¹¹⁶Sn in the d5/2–g7/2–s1/2–d3/2–h11/2 shell model with pairing and quadrupole forces

¹¹⁶Sn is modelled as 16 neutrons outside an inert ¹⁰⁰Sn core, in the finite basis of the orbits 1d5/2, 0g7/2, 2s1/2, 1d3/2 and 0h11/2 at ε = 0, 0.2, 2.4, 2.6 and 3 MeV. They interact only through pairing of time-reversed states, with G = 0.2 MeV (so that a J = 0 pair in one orbit gains (j + ½)G), and the force −0.02 MeV·(r₁r₂/b²)² P₂(cos θ₁₂) between distinct nucleons, for oscillator orbitals of length b. Bound the ground-state energy E, the lowest of 3.2×10⁷ levels.

Bounds are rounded outwards (lower ones down, upper ones up). Gaps come from the printed numbers, and each set of other percentages is rounded to sum to 100%, counting any unlisted rest.

Some diagonal elements of the interaction V, in MeV:
g7/2–g7/2, J = 0, 2, 4, 6: −0.94, −0.07, 0.05, 0.05
g7/2–s1/2, J = 3, 4: 0, 0
g7/2–d3/2, J = 2…5: −0.09, 0.04, 0.04, 0.05
s1/2–s1/2, J = 0: −0.20
s1/2–d3/2, J = 1, 2: 0.11, 0.02
d3/2–d3/2, J = 0, 2: −0.52, 0.07
Between J = 0 pairs in d5/2, g7/2, s1/2, d3/2, h11/2, V ≈ [−0.74, −0.70, −0.54, −0.53, −0.85; −0.70, −0.94, −0.40, −0.70, −0.98; −0.54, −0.40, −0.20, −0.44, −0.49; −0.53, −0.70, −0.44, −0.52, −0.69; −0.85, −0.98, −0.49, −0.69, −1.41].

Average over all determinants of (d5/2)⁶ (g7/2)⁸ (s1/2)². Pair counts times means of the unrounded V are 15·(−0.0123) for d5/2–d5/2, 48·0.0017 for d5/2–g7/2, 12·0.0560 for d5/2–s1/2, 28·(−0.0080) for g7/2–g7/2 and 1·(−0.2000) for s1/2–s1/2, with a mean of 0 for the other 16 pairs. With Σε = 6.4, this centroid gives E ≤ 6.55.

H is the sum over 120 pairs of V + (ε₁ + ε₂)/15, whose lowest eigenvalues are at least −3.283 (J = 0⁺), −0.161 (J = 2⁺), −0.160 (J = 0⁺), −0.144 (J = 1⁺), −0.115 (J = 2⁺), −0.095 (J = 4⁺) and −0.050 (J = 6⁺). So E ≥ 120·(−3.283) ≥ −393.96. By Yang's bound one pair state holds at most 16·18/(2·32) = 9/2 pairs, so filling the multiplets gives E ≥ (9/2)·(−3.283) + (45/2)·(−0.161) + (9/2)·(−0.160) + (27/2)·(−0.144) + (45/2)·(−0.115) + (81/2)·(−0.095) + 12·(−0.050) ≥ −28.10.

Minimizing ⟨H⟩ over two-body density matrices that obey necessary conditions gives a lower bound. Coupled to good angular momentum, the matrix has 160 entries. D, Q and G require ⟨O†O⟩ ≥ 0 for O = aa, a†a† and a†a, and T1 and T2 require ⟨O†O + OO†⟩ ≥ 0 for a†a†a† and a†a†a, in blocks labelled by the rank and parity of O. Where a row's optimum clearly violates a block not yet imposed, one is named.
conditions | blocks, largest size | E ≥ | gap | violated eigenvalue | time
D | 17, 9 | −393.87 | 11997% | G(1⁺): −8.0 | 50 ms
DQ | 34, 9 | −392.29 | 11950% | G(1⁺): −7.0 | 0.1 s
DG | 37, 14 | 1.86 | 42% | Q(0⁺): −0.25 | 0.2 s
DQG | 54, 14 | 2.53 | 21% | T2(1/2⁺): −0.089 | 0.2 s
+T1 | 81, 37 | 2.56 | 21% | T2(7/2⁻): −0.054 | 1 s
+T2 | 112, 118 | 2.98 | 7.9% | – | 17 s
From above, Hartree–Fock (0.3 s) gives 6.55 and seniority 0 (110 states, 0.2 s) gives 3.24. So 2.98 ≤ E ≤ 3.24 MeV, with the lower bound from the +T2 row, whose own certificate isn't printed. Gaps to that upper bound are shares of 3.31 MeV, the trial state's gain below the centroid, and include that state's own error.

In the trial state, the DQG certificate's squares make up its gap of 0.71 MeV (G 43%, Q 29%, D 28%). Of its 20 G blocks, these matter most. Listed, from unrounded values, are the lowest eigenvalue at the DQ optimum, the MeV lost if the block is dropped, its squares' value in the trial state, and the main transitions in its leading square.
block | eigenvalue | loss | value | transitions
(3⁺) | −7.00 | 1.1 | 0.02 | 30% g7/2→g7/2, 17% d5/2→d5/2, 14% d3/2→g7/2
(1⁺) | −7.00 | 1.0 | 0.001 | 46% h11/2→h11/2, 29% g7/2→g7/2, 21% d5/2→d5/2
(2⁺) | −7.00 | 0.29 | 0.13 | 49% d3/2→g7/2, 27% s1/2→d5/2, 8% d3/2→d5/2
(5⁺) | −7.00 | 0.17 | <0.001 | 36% g7/2→g7/2, 27% g7/2→d5/2, 24% d5/2→g7/2
(4⁻) | −7.00 | 0.14 | 0.02 | 62% h11/2→d5/2, 29% h11/2→g7/2, 4% h11/2→d3/2
(4⁺) | −7.00 | 0.099 | 0.05 | 42% d3/2→d5/2, 35% s1/2→g7/2, 20% d3/2→g7/2
(5⁻) | −7.00 | 0.087 | 0.03 | 28% h11/2→s1/2, 19% h11/2→d5/2, 16% h11/2→g7/2
(3⁻) | −7.00 | 0.068 | 0.01 | 76% h11/2→d5/2, 21% h11/2→g7/2

The orbits' occupations (uncertified), and the number of pairs in the fullest J = 0 state, with I the total spin:
optimum | d5/2 | g7/2 | s1/2 | d3/2 | h11/2 | pairs | ⟨I²⟩
DQ | 3.00 | 4.00 | 1.00 | 2.00 | 6.00 | 120.00 | −4368.0
DQG | 5.21 | 6.86 | 0.50 | 0.93 | 2.51 | 2.73 | 0.01
+T1 | 5.27 | 6.93 | 0.50 | 0.91 | 2.39 | 2.75 | 0.005
+T2 | 5.44 | 7.20 | 0.46 | 0.82 | 2.07 | 2.51 | 0.6
Hartree–Fock | 6.00 | 8.00 | 1.59 | 0.41 | 0 | 1.00 | 2.1
seniority 0 | 5.52 | 7.29 | 0.47 | 0.83 | 1.88 | 2.44 | 0

With ⟨H⟩ ≤ 3.24 added, the last rung proves that the lowest state has, on average, 4.91 to 5.84 nucleons in d5/2, 6.52 to 7.70 in g7/2, 0.10 to 1.02 in s1/2, 0.32 to 1.50 in d3/2 and 1.22 to 2.88 in h11/2. So s1/2 holds at least 0.98 fewer than the 2 of simple filling.